Closing an energy window from both sides: 8 electrons in 6 orbitals of disulfane with its S1–S2 bond stretched to 2.95 Å

Disulfane (H₂S₂, SMILES SS, with its heavy atoms numbered from the left), with its S1–S2 bond stretched from 2.04 to 2.95 Å. Bond lengths in Å: S2–H4 1.34. We keep 8 electrons in 6 localized RHF/cc-pVDZ orbitals, and freeze the other 26. Filled in the mean field: 1 = σ(S2–H4), 2 = p(S1), 3 = p(S2), 4 = σ(S1–S2). Empty: 5 = σ*(S1–S2), 6 = σ*(S2–H4).

H = Σ h_pq E_pq + ½ Σ (pq|rs)(E_pq E_rs − δ_qr E_ps), where E_pq = a_p†a_q + b_p†b_q, and a and b annihilate up and down electrons. Our bounds are for this finite model, defined by these rounded integrals, with h_pq = h_qp, (pq|rs) = (qp|rs) = (rs|pq) and all others zero. Repulsion integrals under 2 were replaced by their mean field. All energies are in millihartree.
h11 = −3023, h22 = −2120, h33 = −2570, h44 = −2519, h55 = −2386, h66 = −2221, h14 = −52, h15 = 41, h16 = −167, h23 = 1, h24 = −11, h26 = −7, h45 = 204, h46 = −28, h56 = 24
(11|11) = 637, (11|22) = 161, (11|33) = 401, (11|44) = 287, (11|55) = 290, (11|66) = 546, (22|22) = 471, (22|33) = 168, (22|44) = 303, (22|55) = 308, (22|66) = 160, (33|33) = 471, (33|44) = 303, (33|55) = 308, (33|66) = 381, (44|44) = 365, (44|55) = 348, (44|66) = 277, (55|55) = 354, (55|66) = 281, (66|66) = 527
(13|13) = 28, (14|14) = 13, (15|15) = 14, (16|16) = 130, (24|24) = 14, (25|25) = 14, (34|34) = 14, (35|35) = 14, (36|36) = 20, (45|45) = 129, (46|46) = 9, (56|56) = 12
(11|12) = −6, (11|14) = −2, (11|15) = −2, (11|16) = −41, (11|24) = 5, (11|26) = 6, (11|45) = −108, (11|46) = 13, (11|56) = −3, (22|14) = 6, (22|15) = −8, (22|16) = 9, (22|26) = −7, (22|45) = 115, (22|56) = −5, (33|14) = 3, (33|15) = −2, (33|16) = 69, (33|26) = 3, (33|45) = −115, (33|46) = 2, (33|56) = 3, (44|14) = 11, (44|15) = −11, (44|16) = 40, (44|46) = 4, (44|56) = −5, (55|14) = 6, (55|15) = −6, (55|16) = 45, (66|12) = −5, (66|14) = −3, (66|16) = −57, (66|24) = 3, (66|26) = 6, (66|45) = −101, (66|46) = 10
(12|16) = 2, (13|34) = 3, (13|35) = −2, (13|36) = 20, (14|15) = −13, (14|16) = 6, (14|24) = 2, (14|46) = 8, (14|56) = −10, (15|16) = −3, (15|46) = −9, (15|56) = 11, (16|24) = −2, (16|26) = −2, (16|45) = −29, (16|46) = −5, (16|56) = 2, (24|25) = 13, (24|46) = 2, (26|45) = −4, (34|35) = −13, (34|36) = 2, (45|46) = −3, (45|56) = −2, (46|56) = −10

We want a narrow window on the energy E of the lowest singlet. Is the lower bound or the trial state more at fault? The variational 2-RDM (two-electron reduced density matrix) lower bound, or bootstrap, is a semidefinite program. Its unknowns are the one- and two-body moments (expectation values), and it minimizes ⟨H⟩ under conditions that the true state meets. The moments that it finds, the minimizer, need not be those of any state. They can be taken real, and averaged over spin rotations. We start with the sum rules ⟨N⟩ = 8, ⟨E_pq N⟩ = 8⟨E_pq⟩ and ⟨S²⟩ = 0, and with ⟨O†O⟩ ≥ 0 for every O that removes two electrons (the P condition), adds two (Q) or moves one (G). At each step we try further conditions, going on to larger ones, up to a limit, if none gains much. We shortlist them by their results, and from that list keep the cheapest that gains at least three quarters as much as the best. We then try some larger trial states, and take the smallest that would gain more than that condition did. As if full CI were out of reach, we allow at most 89 coefficients.

For orbital 1, say, α1 = a1†a1, β1 = b1†b1, α1′ = 1 − α1, n1 = E11, m1 = 2 − n1, S1 is its spin, and z1 and d1 project on zero and double occupation. A configuration lists the number of electrons in each orbital. The upper bound comes from a cheap configuration-interaction (CI) trial state, here CI in the configurations 222200, 222020, 022202, 122111 and 220220, at −12225.073. Its main configurations, with their weights rounded down, are 222200 88.1%, 222020 10.9%, 022202 0.69%, 122111 0.16%, 220220 0.05%. We start from the minimizer's likeliest configuration, and add others, now and later, in order of their gains in perturbation theory. Numbers are computed in floating point unless they are called proved. Proved bounds are rounded outwards. Unproved energies and gains can be off by 1 in their last digit, as we round them so that they add up. Working uses the printed numbers, an expectation value given without working uses the unrounded moments, and a 0 may be a small number rounded.

Step 1. P, Q and G give −12229.823, which leaves a gap of 4.750. We show a few of the moments, rounded, in units of 10⁻⁴. We mostly pick ones that differ a lot from the trial state's, or that a test below depends on.
moment | meaning | trial state | minimizer
d6 | σ*(S2–H4) doubly occupied | 70 | 107
n5 | electrons in σ*(S1–S2) | 2210 | 2430
m1n6 | holes in σ(S2–H4) times electrons in σ*(S2–H4) | 296 | 406
n5n6 | electrons in σ*(S1–S2) times electrons in σ*(S2–H4) | 17 | 167
E31² | a pair from σ(S2–H4) to p(S2) | 0 | 78
E61² | a pair from σ(S2–H4) to σ*(S2–H4) | −1571 | −1901
E41E65 | electrons from σ(S2–H4) to σ(S1–S2) and from σ*(S1–S2) to σ*(S2–H4) | 337 | 521
Against the trial state, the minimizer changes the terms of H that move no electrons by +7.07. Among the others, it saves most on moving a pair from σ(S2–H4) to σ*(S2–H4) (−4.29), then a pair from σ(S1–S2) to σ*(S1–S2) (−2.26), then a pair from p(S2) to σ*(S2–H4) (−1.42).

Erdahl's T1 condition is ⟨O†O + OO†⟩ ≥ 0 for any sum O of products of three annihilators. The three-body terms cancel. T2 is like T1, but for products of a creator followed by two annihilators. The negative eigenvalues of the whole T1 matrix, over spin orbitals, add up to −278 in those units, with most weight on products of the orbitals 156 (21%), 146 (19%), 456 (13%) and 116 (9%). Those of T2 add up to −1959, led by 6†56 (6%), 6†46 (6%), 5†16 (6%) and 6†16 (6%).

To find the numbered tests, we scan thousands of simple inequalities at the minimizer, and pick a few that it breaks, favouring short ones with a large estimated gain.

(1) This tests the amplitude for moving a pair from σ(S1–S2) to σ*(S1–S2) with the T2 operators u = b6†b1a6, v = b5†b4a6 and w = a4†a5a6, writing (u,v) for ⟨u†v + vu†⟩.
(u,u) = ⟨β1α6β6′ + β1′α6′β6⟩ = ⟨½ n6 − d6 − ⅔ S1·S6⟩ = ½(219) − 107 − ⅔(−1) ≈ 3.2
(v,v) = ⟨β4β5′α6 + β4′β5α6′⟩ = ⟨½ n6 + ¼ m4n5 − ¼ m4n6 − ¼ n5n6 − ⅓ S4·S5 − ⅓ S4·S6 + ⅓ S5·S6⟩ = ½(219) + ¼(4694) − ¼(128) − ¼(167) − ⅓(0) − ⅓(3) + ⅓(−6) ≈ 1206
(w,w) = ⟨α4′α5α6 + α4α5′α6′⟩ = ⟨1 − ½ m4 − ½ n5 − ½ n6 + ¼ m4n5 + ¼ m4n6 + ¼ n5n6 − ⅓ S4·S5 − ⅓ S4·S6 + ⅓ S5·S6⟩ = 10000 − ½(2349) − ½(2430) − ½(219) + ¼(4694) + ¼(128) + ¼(167) − ⅓(0) − ⅓(3) + ⅓(−6) ≈ 8745
(u,v) = ⟨−b4†b6†b5b1⟩ = ⟨−⅙ E41E65 + ⅙ E61E45⟩ = −⅙(521) + ⅙(−266) ≈ −131
(u,w) = ⟨a5†b6†b1a4⟩ = ⟨⅙ E51E64 + ⅓ E61E54⟩ = ⅙(578) + ⅓(601) ≈ 297
(v,w) = ⟨a5†b5†b4a4⟩ = ⟨½ E54²⟩ = ½(−6379) = −3189.5
For O = 12u + 4v + w, (O,O) = 144(3.2) + 16(1206) + 8745 + 96(−131) + 24(297) + 8(−3189.5) ≈ −2462, which is impossible. The trial state gives 235.

(2) This tests the amplitude for moving a pair from σ(S2–H4) to p(S2) with the T1 operators u = a1b1a6 and v = a3b3a6.
(u,u) = ⟨α1β1α6 + α1′β1′α6′⟩ = ⟨½ n6 + z1 − ½ m1n6⟩ = ½(219) + 95 − ½(406) = 1.5
(v,v) = ⟨α3β3α6 + α3′β3′α6′⟩ = ⟨½ n6 + z3 − ½ m3n6⟩ = ½(219) + 24 − ½(56) = 105.5
(u,v) = ⟨a3†b3†b1a1⟩ = ⟨½ E31²⟩ = ½(78) = 39
For O = 4u − v, (O,O) = 16(1.5) + 105.5 − 8(39) = −182.5, which is impossible. The trial state gives 83. Mixing in 182.5/265.5 ≈ 69% of the trial state would repair it, so alone it can close at most that much of the gap.

T2′ extends T2 by letting each of its two squares add its own single annihilators, on any of the same orbitals, to O. Three sets in braces give the orbitals for each of O's three factors. Doublet or quartet limits O to that spin. We can ask that a few orbitals have a positive reduced density matrix, with only the electron numbers and spins that the other orbitals can complete. Its higher moments are new unknowns, shared with any other condition on those orbitals.
A condition's cost is its number of Lagrange multipliers: one for an equation or inequality, and r(r + 1)/2 for each spin block with r rows, which makes 2034 for P, Q and G. Its least eigenvalue is that of its matrix at the current minimizer, in the moments' units, with a row for each distinct product of operators. Its gain is the rise in the bound when we add it and solve again. A density matrix has a row for each allowed state. Higher moments are chosen to make the least eigenvalue as large as possible, even where kept conditions share them.
To search for good orbitals for a type of condition, we estimate the gains of many choices, solve with up to three of the most promising, and list the best. Other candidates may just take the orbitals of a numbered test. In all we solve with 12 conditions, and list 7.
condition | cost | least eigenvalue | gain
(2) alone | 1 | – | 0.186
(1) with any coefficients | 6 | −16 | 0.352
doublet T2 on {4,5}†{1}{1,5,6} | 55 | −20 | 0.242
density matrix of {1,3,6} | 91 | −1.4 | 0.373
T2 on {1,6}†{1,6}{4,5} | 172 | −44 | 0.654
T2′ on {4,5,6}†{1,6}{1,6} | 216 | −29 | 0.514
T2 on {4,5,6}†{6}{1,4,5} | 216 | −16 | 0.459
We keep T2 on {1,6}†{1,6}{4,5}, and the gap falls to 4.096.

We can also lower the upper bound. The trial state has 6 coefficients, one for each spin-adapted configuration, and we try some with more.
trial state | coefficients | fall in energy
the same CI with 022022 and 220202 added | 8 | 2.033
the same CI with 022022, 220202, 122120 and 202220 added | 10 | 2.443
CI with a fixed number of electrons in each group of orbitals (2 in {1,6}, 2 in {2}, 2 in {3}, 2 in {4,5}) | 10 | 1.633
the same CI with 022022, 220202, 122120, 202220, 222011, 122102, 022220 and 220022 added | 14 | 2.745
We move to the same CI with 022022 and 220202 added, at −12227.106, and the gap falls to 2.063.

Step 2.
moment | meaning | trial state | minimizer
m2 | holes in p(S1) | 0 | 48
m3 | holes in p(S2) | 14 | 62
n5n6 | electrons in σ*(S1–S2) times electrons in σ*(S2–H4) | 59 | 180
E41 | an electron from σ(S2–H4) to σ(S1–S2) | 0 | 148
E31² | a pair from σ(S2–H4) to p(S2) | 26 | 59

The negative eigenvalues of T1 add up to −197, led by 146 (19%), 136 (14%), 266 (10%) and 455 (10%). Those of T2 add up to −1806, led by 5†16 (8%), 1†26 (5%), 6†56 (5%) and 4†16 (4%).

(3) This tests the amplitude for moving two electrons from σ(S2–H4) and σ*(S2–H4) to σ*(S1–S2) with the T2 operators u = b6†a5a6, v = b5†a1a6 and w = b5†a4a6.
(u,u) = ⟨α5α6β6′ + α5′α6′β6⟩ = ⟨½ n6 − d6 + ⅔ S5·S6⟩ = ½(213) − 95 + ⅔(−17) ≈ 0.2
(v,v) = ⟨α1β5′α6 + α1′β5α6′⟩ = ⟨½ n6 + ¼ m1n5 − ¼ m1n6 − ¼ n5n6 + ⅓ S1·S5 + ⅓ S1·S6 + ⅓ S5·S6⟩ = ½(213) + ¼(160) − ¼(370) − ¼(180) + ⅓(2) + ⅓(−3) + ⅓(−17) = 3
(w,w) = ⟨α4β5′α6 + α4′β5α6′⟩ = ⟨½ n6 + ¼ m4n5 − ¼ m4n6 − ¼ n5n6 + ⅓ S4·S5 + ⅓ S4·S6 + ⅓ S5·S6⟩ = ½(213) + ¼(4714) − ¼(85) − ¼(180) + ⅓(−2) + ⅓(2) + ⅓(−17) ≈ 1213
(u,v) = ⟨−a5†b5†b6a1⟩ = ⟨−½ E51E56⟩ = −½(−25) = 12.5
(u,w) = ⟨−a5†b5†b6a4⟩ = ⟨−½ E54E56⟩ = −½(−46) = 23
(v,w) = ⟨−a4†a1β5 + a4†a1α6⟩ = ⟨−⅓ E41n5 + ⅙ E41n6 − ⅙ E51E45 − ⅙ E61E46⟩ = −⅓(302) + ⅙(8) − ⅙(−155) − ⅙(−2) ≈ −73
For O = 12u − 11v − w, (O,O) = 144(0.2) + 121(3) + 1213 − 264(12.5) − 24(23) + 22(−73) ≈ −3853, which is impossible. The trial state gives 1510.

(4) This tests the amplitude for moving a pair from σ(S2–H4) to p(S2) with the T1 operators u = a1b1a6, v = a3b3a6 and w = a1b1a5.
(u,u) = ⟨α1β1α6 + α1′β1′α6′⟩ = ⟨½ n6 + z1 − ½ m1n6⟩ = 8
(v,v) = ⟨α3β3α6 + α3′β3′α6′⟩ = ⟨½ n6 + z3 − ½ m3n6⟩ = 98
(w,w) = ⟨α1β1α5 + α1′β1′α5′⟩ = ⟨½ n5 + z1 − ½ m1n5⟩ = 1235
(u,v) = ⟨a3†b3†b1a1⟩ = ⟨½ E31²⟩ = 29
(u,w) = ⟨a6†a5 − a6†a5α1′ − a6†a5β1′⟩ = ⟨½ E65 − ½ E65m1⟩ = −51
(v,w) = 0
For O = 20u − 6v + w, (O,O) = 400(8) + 36(98) + 1235 − 240(29) + 40(−51) − 12(0) = −1037, which is impossible. The trial state gives 2538.

Braces limit O to some orbitals.
We solve with 21 conditions, and list 9. From a long list like this one we also drop some at random, but never the best of all.
condition | cost | least eigenvalue | gain
(3) with any coefficients | 6 | −14 | 0.042
T1 on {1,3,6} | 37 | −3.8 | 0.073
T1 on {1,3}{1,3}{5,6} | 39 | −5.6 | 0.071
T2′ on {4,5,6}†{1,6}{1,6} | 216 | −1.7 | 0.004
doublet T2 on {1,4,5}†{1,6}{1,4,6} | 300 | −11 | 0.263
T1 on {1,4}{3,4,6}{1,3,5,6} | 480 | −7.3 | 0.313
quartet T2 on {1,4,5,6}†{1,4,5,6}{2,4,5,6} | 820 | −29 | 0.764
T1 on {1,3,4,5,6} | 875 | −15 | 0.390
doublet T2 on {1,4,5,6}†{1,6}{1,4,5,6} | 1176 | −29 | 0.477
The last addition has cut the gain of T2′ on {4,5,6}†{1,6}{1,6} from 0.514 to 0.004. We keep quartet T2 on {1,4,5,6}†{1,4,5,6}{2,4,5,6}, and the gap falls to 1.299.

trial state | coefficients | fall in energy
the same CI with 122120 and 202220 added | 10 | 0.410
the same CI with 122120, 202220, 222011, 122102, 022220, 220022, 212111 and 022211 added | 17 | 0.749
multireference CISD (up to two electrons moved from 222200 or 222020) | 66 | 0.872
multireference CISD (up to two electrons moved from 222200, 222020 or 022202) | 84 | 0.891
We move to multireference CISD (up to two electrons moved from 222200 or 222020), at −12227.978, and the gap falls to 0.427.

Step 3.
moment | meaning | trial state | minimizer
m2 | holes in p(S1) | 10 | 37
m3 | holes in p(S2) | 15 | 40
z3 | p(S2) empty | 7 | 14
S3·S5 | spin correlation of p(S2) and σ*(S1–S2) | 0 | −8
E61E54 | electrons from σ(S2–H4) to σ*(S2–H4) and from σ(S1–S2) to σ*(S1–S2) | 455 | 579
Against the trial state, the minimizer changes the terms of H that move no electrons by +0.53. Among the others, it saves most on moving two electrons from σ(S2–H4) and σ(S1–S2) to σ*(S1–S2) and σ*(S2–H4) (−0.58), then an electron from σ(S1–S2) to σ*(S1–S2) (−0.50), then a pair from p(S2) to σ*(S2–H4) (−0.25).

The negative eigenvalues of T1 add up to −15, led by 166 (40%), 116 (35%), 136 (15%) and 336 (2%). Those of T2 add up to −339, led by 6†16 (4%), 1†16 (4%), 5†16 (4%) and 4†45 (4%).

(5) This tests the amplitude for moving an electron from σ(S1–S2) to σ*(S1–S2) with the T2 operators u = b3†a3a5, v = b3†a3a4 and w = b2†a2a5.
(u,u) = ⟨α3β3′α5 + α3′β3α5′⟩ = ⟨½ m3 − z3 + ⅔ S3·S5⟩ = ½(40) − 14 + ⅔(−8) ≈ 0.7
(v,v) = ⟨α3β3′α4 + α3′β3α4′⟩ = ⟨½ m3 − z3 + ⅔ S3·S4⟩ = ½(40) − 14 + ⅔(−4) ≈ 3.3
(w,w) = ⟨α2β2′α5 + α2′β2α5′⟩ = ⟨½ m2 − z2 + ⅔ S2·S5⟩ = ½(37) − 7 + ⅔(−4) ≈ 8.8
(u,v) = ⟨−a5†a4α3′ + a5†a4β3′⟩ = ⟨⅙ E54m3 − ⅓ E53E34⟩ = ⅙(−12) − ⅓(7) ≈ −4.3
(u,w) = ⟨−a2†b3†b2a3⟩ = ⟨⅔ S2·S3⟩ = ⅔(−1) ≈ −0.7
(v,w) = 0
For O = 5u + 4v + w, (O,O) = 25(0.7) + 16(3.3) + 8.8 + 40(−4.3) + 10(−0.7) + 8(0) ≈ −100, which is impossible. The trial state gives 0.5.

We solve with 13 conditions, and list 7.
condition | cost | least eigenvalue | gain
(5) with any coefficients | 6 | −2.6 | 0.016
T2 on {2,3}†{2,3}{4,5} | 172 | −2.7 | 0.017
density matrix of {1,4,5,6} | 507 | −0.45 | 0.265
T1 on {1,3,4,5,6} | 875 | −4.3 | 0.075
doublet T2 on {1,4,5,6}†{1,6}{1,4,5,6} | 1176 | −2.0 | 0.014
T1 on {1,3,6}{1,3,4,6}{1,2,3,5,6} | 1264 | −4.2 | 0.080
doublet T2 on {1,3,4,5}†{1,3,6}{1,5,6} | 1596 | −3.6 | 0.026
We keep the density matrix of {1,4,5,6}, and the gap falls to 0.162.

trial state | coefficients | fall in energy
the same CI with 020222, 002222, 102221, 120221, 022112, 220112, 112112 and 120122 added | 75 | 0.027
CI with at most two singly occupied orbitals | 75 | −1.307
multireference CISD (up to two electrons moved from 222200, 222020 or 022202) | 84 | 0.019
CISDT (up to three electrons moved from 222200) | 85 | −1.830
The condition gained more, so the trial state stays.

We stop here, as the gap is under 0.3.

These three additions cost 1499. Leaving out each addition in turn would lose 0.000, 0.041 and 0.265. So T2 on {1,6}†{1,6}{4,5} could now be dropped. For comparison, with the last trial state, P, Q and G would leave 0.810 with all of T1 at a cost of 2695, or 0.038 with all of T2′ at a cost of 30201.

For the conditions that we kept, the Lagrange multipliers write H as a constant plus terms with nonnegative expectation values (a sum-of-squares certificate, too long to print). Rounding them and the trial state, checking in exact arithmetic and rounding the result outwards proves −12228.140 ≤ E ≤ −12227.977.
Evaluating the certificate in the trial state shows where the remaining gap is, rounded so as to add up: 0.019 in P, 0.050 in Q, 0.020 in G, 0.031 in quartet T2 on {1,4,5,6}†{1,4,5,6}{2,4,5,6} and 0.042 in the density matrix of {1,4,5,6}. The other condition has under 0.001. Full CI, which is affordable here, gives −12228.006, so 0.028 of the gap is the trial state's own error.